Ground-state bootstrap of coupled anharmonic modes

On the whole of ℝ², with ħ = 1, H = ½(p_x² + p_y²) + V and
  V = 2x² + 0.1x⁴ + 0.1y⁴ + 0.5x²y².
Bound the ground energy E₀ on both sides.

Bounds, including derived ones, are rounded outwards (lower ones down, upper ones up). Widths and growth factors come from the printed numbers, and keep two significant digits.

The ground state is invariant under y → −y and x → −x. The partial derivatives of V are
  V_x = 0.4x³ + xy² + 4x
  V_y = x²y + 0.4y³
Stationarity, ⟨[H, O]⟩ = 0, gives
  O = xp_x: ⟨p_x²⟩ = 0.4⟨x⁴⟩ + ⟨x²y²⟩ + 4⟨x²⟩
  O = yp_y: ⟨p_y²⟩ = ⟨x²y²⟩ + 0.4⟨y⁴⟩
So E₀ = ⟨ε⟩, with ε = 0.3x⁴ + 1.5x²y² + 0.3y⁴ + 4x².

Every state has ⟨O†O⟩ ≥ 0, and the ground state also has ⟨O†[H, O]⟩ ≥ 0, as O cannot lower its energy. For O = ∂_x + W, with a polynomial W, these are ⟨P⟩ ≥ 0 and ⟨N⟩ ≥ 0, where
  P = xV_x + W² − W_x, N = ½V_xx − 2WV_x + 0.5|∇W|², and likewise in the other variables.

From below:
  O = ∂_x + 2.1x: P₁ = 0.4x⁴ + x²y² + 8.41x² − 2.1
  O = ∂_y + 0.6y: P₂ = x²y² + 0.4y⁴ + 0.36y² − 0.6
  ε − 0.5P₁ − 0.5P₂ = 0.1x⁴ + 0.5x²y² + 0.1y⁴ − 0.205x² − 0.18y² + 1.35
This equals 1.24 + 0.33x²y² + vᵀGv, where the positive pivots of G's Gaussian elimination show that it is a sum of squares:
  v = (y², x², 1), G = [0.1, 0.085, −0.09; 0.085, 0.1, −0.1025; −0.09, −0.1025, 0.11], pivots ≈ 0.10, 0.028, 0.0046
Hence E₀ ≥ 1.24.

From above:
  O = ∂_x + 2.3x: N₃ = −1.84x⁴ − 4.6x²y² − 17.8x² + 0.5y² + 4.645
  O = ∂_y + 1.3y: N₄ = −2.6x²y² − 1.04y⁴ + 0.5x² + 0.6y² + 0.845
  −ε − 0.22N₃ − 0.41N₄ = 0.1048x⁴ + 0.578x²y² + 0.1264y⁴ − 0.289x² − 0.356y² − 1.36835
This equals −1.63 + 0.37x²y² + vᵀGv:
  v = (y², x², 1), G = [0.1264, 0.104, −0.178; 0.104, 0.1048, −0.1445; −0.178, −0.1445, 0.26165], pivots ≈ 0.13, 0.019, 0.011
Hence E₀ ≤ 1.63.

From below:
  O = ∂_x + 2.02x + 0.066x³ + 0.213xy²: P₅ = 0.004356x⁶ + 0.028116x⁴y² + 0.045369x²y⁴ + 0.66664x⁴ + 1.86052x²y² + 7.8824x² − 0.213y² − 2.02
  O = ∂_x + 2.03x + 0.062x³ + 0.213xy²: N₆ = −0.0496x⁶ − 0.2944x⁴y² − 0.426x²y⁴ − 2.102702x⁴ − 5.633644x²y² + 0.0226845y⁴ − 15.26242x² + 0.93239y² + 4.06045
  O = ∂_y + 0.629y + 0.217x²y + 0.132y³: P₇ = 0.047089x⁴y² + 0.057288x²y⁴ + 0.017424y⁶ + 1.272986x²y² + 0.566056y⁴ − 0.217x² − 0.000359y² − 0.629
  O = ∂_y + 0.629y + 0.163x²y + 0.139y³: N₈ = −0.326x⁴y² − 0.4084x²y⁴ − 0.1112y⁶ + 0.0132845x⁴ − 1.136891x²y² − 0.4162555y⁴ + 0.602527x² + 0.862293y² + 0.1978205
  ε − 0.626P₅ − 0.0565N₆ − 0.597P₇ − 0.0939N₈ = 0.000075544x⁶ + 0.001532251x⁴y² − 0.00018417x²y⁴ + 0.000039552y⁶ + 0.00023860845x⁴ + 0.0003967889x²y² − 0.0001307148y⁴ + 0.0009160447x² − 0.0000970247y² + 1.39204223005
This equals 1.391 + Σ vᵀGv:
  v = (y², 1), G = [0.0000692852, −0.00019851235; −0.00019851235, 0.00104223005], pivots ≈ 6.9×10⁻⁵, 4.7×10⁻⁴
  v = (x³, x), G = [0.000075544, 0.000119304225; 0.000119304225, 0.0009160447], pivots ≈ 7.6×10⁻⁵, 7.3×10⁻⁴
  v = (y³, x²y, y), G = [0.000039552, −0.000092085, −0.0001; −0.000092085, 0.001532251, 0.00019839445; −0.0001, 0.00019839445, 0.0003], pivots ≈ 4.0×10⁻⁵, 0.0013, 4.6×10⁻⁵
Hence E₀ ≥ 1.391.

Give weight 1 to x and y and weight 2 to each momentum. Both conditions, for all O up to a total weight, and stationarity, for products of two such O, form a semidefinite program in the moments. Its least and greatest ⟨H⟩ bound E₀, and its duals are checked exactly. The width between the bounds is relative to the zero-point energy, E₀ − min V ≈ 1.39.

constraints | free moments | lower | upper | width | seconds
⟨V⟩ with position moments only | 5 | 0 | none | — | 0.03
weight 2, without ⟨O†[H, O]⟩ ≥ 0 | 5 | 1.26 | none | — | 0.02
weight 2 (8 operators) | 5 | 1.26 | 1.61 | 0.25 | 0.04
weight 3 (16 operators) | 10 | 1.39377 | 1.4040 | 0.0074 | 0.05
weight 4 (30 operators) | 16 | 1.3943887 | 1.394430 | 3.0×10⁻⁵ | 0.08
weight 5 (50 operators) | 25 | 1.39439216 | 1.39439225 | 6.5×10⁻⁸ | 0.2

Trial states give E₀ ≤ 1.3964 (Hartree product) and E₀ ≤ 1.39439217 (44 oscillator states a variable). The bootstrap's upper bound passes the first at weight 4.

With constraints left out at weight 4, each bound's distance from the opposite end of the best interval, [1.39439216, 1.39439217], grows by the factor in brackets:

restriction | lower | upper
momenta appear in no product | 1.3922 (×630) | 1.53 (×3600)
no product of two momenta | 1.394371 (×6.1) | 1.394491 (×2.6)
⟨O†O⟩ only without momenta | 1.364 (×8800) | 1.3965 (×56)
⟨O†[H, O]⟩ ≥ 0 only to weight 3, stationarity kept | 1.39377 (×180) | 1.4040 (×250)
no O of weight 4 acts on y | 1.39389 (×140) | 1.4037 (×250)

The same constraints bound other means. The further columns are uncertified.

mean of | certified at weight 4 | a loose optimum at weight 2, without ⟨O†[H, O]⟩ ≥ 0 | Hartree product state
x² | [0.22861, 0.22863] | 0.2381 | 0.23
y² | [0.55383, 0.55411] | 0.78 | 0.55
x²y² | [0.11916, 0.11926] | 0 within 10⁻⁴ | 0.13
x⁴ | [0.15573, 0.15576] | 0.2431 | 0.15
p_x² | [1.09598, 1.09603] | 1.05 | 1.10

The loose optimum has ⟨x⁴⟩/⟨x²⟩² = 4.29, while the true ratio is in [2.979, 2.981]. O = y − 0.03x²y − 0.03y³ has zero mean, ⟨O[H, O]⟩ ≤ 0.4474 and ⟨O²⟩ ≥ 0.498, so E₁ − E₀ ≤ 0.899 (diagonalization gives 0.898). The variance of y is at least 0.553, so the dipole sum rule makes its polarizability at least 4 × 0.553² ≥ 1.223.